Bounds on the spread of a π₁ hole in 3-borylphenol

3-Borylphenol, C₆H₇BO, is the planar ring C(OH)–CH–C(BH₂)–CH–CH–CH, numbered 1 to 6 in that order, with O7 on C1 and B8 on C3. The ring atoms lie on a circle in the yz plane, with z pointing from its centre to C1 and numbers increasing from +z towards +y, and outside bonds are radial (120° angles within substituents, O–H turned towards the next ring atom). It has C1–C2 = 1.41, C2–C3 = 1.41, C3–C4 = 1.41, C4–C5 = 1.40, C5–C6 = 1.40, C6–C1 = 1.40, C1–O7 = 1.35, C3–B8 = 1.54, O–H = 0.97, C–H = 1.09 and B–H = 1.19 Å. Ĥ is the Coulomb Hamiltonian of 8 π electrons (48 more are frozen) in 8 orbitals: π₁² π₂² π₃² π₄² of Hartree–Fock (RHF) in cc-pVDZ, and the 4 virtual π combinations closest to the STO-3G space. Its rounded integrals define a finite-basis problem, not the continuum one. Energies are in eV, with totals counted from E(RHF) = −330.839 Eh. The Fock levels are π₁ −16.08 (64% on O7), π₂ −13.09 (20% on C4), π₃ −9.44, π₄ −8.53 (29% on C4), π₅ 4.09 (49% on B8), π₆ 6.54 (27% on C5), π₇ 8.50 (38% on B8) and π₈ 12.95 (23% on C3). Percentages are uncertified weights of orbitals on atoms and, below, of vectors in excitations i → a of the RHF determinant (only the largest are listed).

ψ is the lowest of 1764 ¹A′ states (in Cs). An electron is suddenly removed from π₁. Bound the probability F(t) that the ion is left less than t above ψ, from k Lanczos steps on the normalized hole state. Their diagonal and off-diagonal elements a_k and b_k are fixed by its first 2k energy moments (ψ comes from an untimed, verified diagonalization). Bounds are rounded outwards. Widths are taken from the printed bounds; other table entries, intermediate steps and diagnostics use unrounded values.

The π₁ spin orbital has occupation 0.9957, and its hole spreads over 2352 ²A″ states with mean a₁ = 16.093, against Koopmans' 16.08. The variance, b₁² = 3.709², is 28% π₁ π₄ → π₆, 14% π₁ π₄ → π₇ and 7.8% π₁ π₂ → π₆. By Cantelli, F(12) ≤ 3.709²/(3.709² + 4.093²) < 0.452 and F(24) ≥ 7.907²/(3.709² + 7.907²) ≈ 0.819.

With a₂ = 30.313 and b₂ = 8.455, the orthonormal polynomials at t = 18 are p₁ = 1.907/3.709 = 0.5142 and p₂ = (−12.313×0.5142 − 3.709)/8.455 = −1.1875. So a line at 18 can hold at most 1/(1 + 0.5142² + 1.1875²) ≈ 0.374. It does so when the Lanczos matrix is extended to 3×3 with the diagonal element 18 − 8.455×0.5142/(−1.1875) ≈ 21.7, which gives the rounded weights 0.6010 at 14.1, 0.3739 at 18 and 0.0251 at 36. By the Chebyshev–Markov–Stieltjes inequalities, its weight below t, without and with that line, encloses the true one: F(18) is in [0.600, 0.975]. No gap is needed.

The chain goes on with (a, b) = (34.4, 9.1), (34.9, 16.8), …, and 32 steps take 220 ms. The table bounds F(t), and its last row the most that any cell of a fine partition of the energy axis can hold:
t | k = 1 | k = 2 | k = 4 | k = 8 | k = 16 | k = 32
12 | [0, 0.452] | [0, 0.167] | [0, 0.027] | [0, 0.017] | [0, 0.003] | [0, 0.002]
14 | [0, 0.759] | [0, 0.575] | [0, 0.305] | [0, 0.243] | [0, 0.072] | [0.001, 0.015]
15 | [0, 0.921] | [0, 0.913] | [0.006, 0.900] | [0.024, 0.886] | [0.202, 0.845] | [0.495, 0.817]
16 | [0, 1] | [0.103, 0.969] | [0.495, 0.920] | [0.584, 0.907] | [0.714, 0.874] | [0.779, 0.837]
17 | [0.056, 1] | [0.396, 0.973] | [0.708, 0.928] | [0.756, 0.916] | [0.788, 0.900] | [0.809, 0.870]
18 | [0.208, 1] | [0.600, 0.975] | [0.783, 0.937] | [0.813, 0.925] | [0.826, 0.919] | [0.844, 0.913]
20 | [0.525, 1] | [0.782, 0.980] | [0.839, 0.957] | [0.859, 0.944] | [0.885, 0.931] | [0.904, 0.921]
24 | [0.819, 1] | [0.886, 0.990] | [0.891, 0.987] | [0.908, 0.976] | [0.918, 0.964] | [0.925, 0.954]
any one line | ≤ 1 | ≤ 0.96 | ≤ 0.90 | ≤ 0.88 | ≤ 0.82 | ≤ 0.79

Diagonalization (uncertified) finds the main lines 0.32 at 14.60 (29% π₁ hole), 0.46 at 14.87 (42% π₁ hole), 0.031 at 15.22 (24% π₃ π₄ → π₆) and 0.073 at 17.70 (18% π₃ π₄ → π₅). The widest interval left, at t = 15, is 0.13 eV from the line at 14.87. No line has half the weight, but 32 steps do not prove it.

For each hole, the same bounds on F at a window's two ends bound the weight in it:
hole | occupation | a₁ | b₁ | k | heaviest Ritz line | window | weight in it
π₁ | 0.996 | 16.09 | 3.71 | 32 | 0.690 at 14.71 | 13 to 17 | [0.806, 0.869]
π₂ | 0.985 | 13.37 | 3.19 | 32 | 0.764 at 11.90 | 10 to 14 | [0.763, 0.766]
π₃ | 0.963 | 10.12 | 3.04 | 32 | 0.933 at 9.35 | 7 to 11 | [0.932, 0.933]
π₄ | 0.964 | 9.19 | 3.16 | 32 | 0.943 at 8.48 | 6 to 10 | [0.943, 0.944]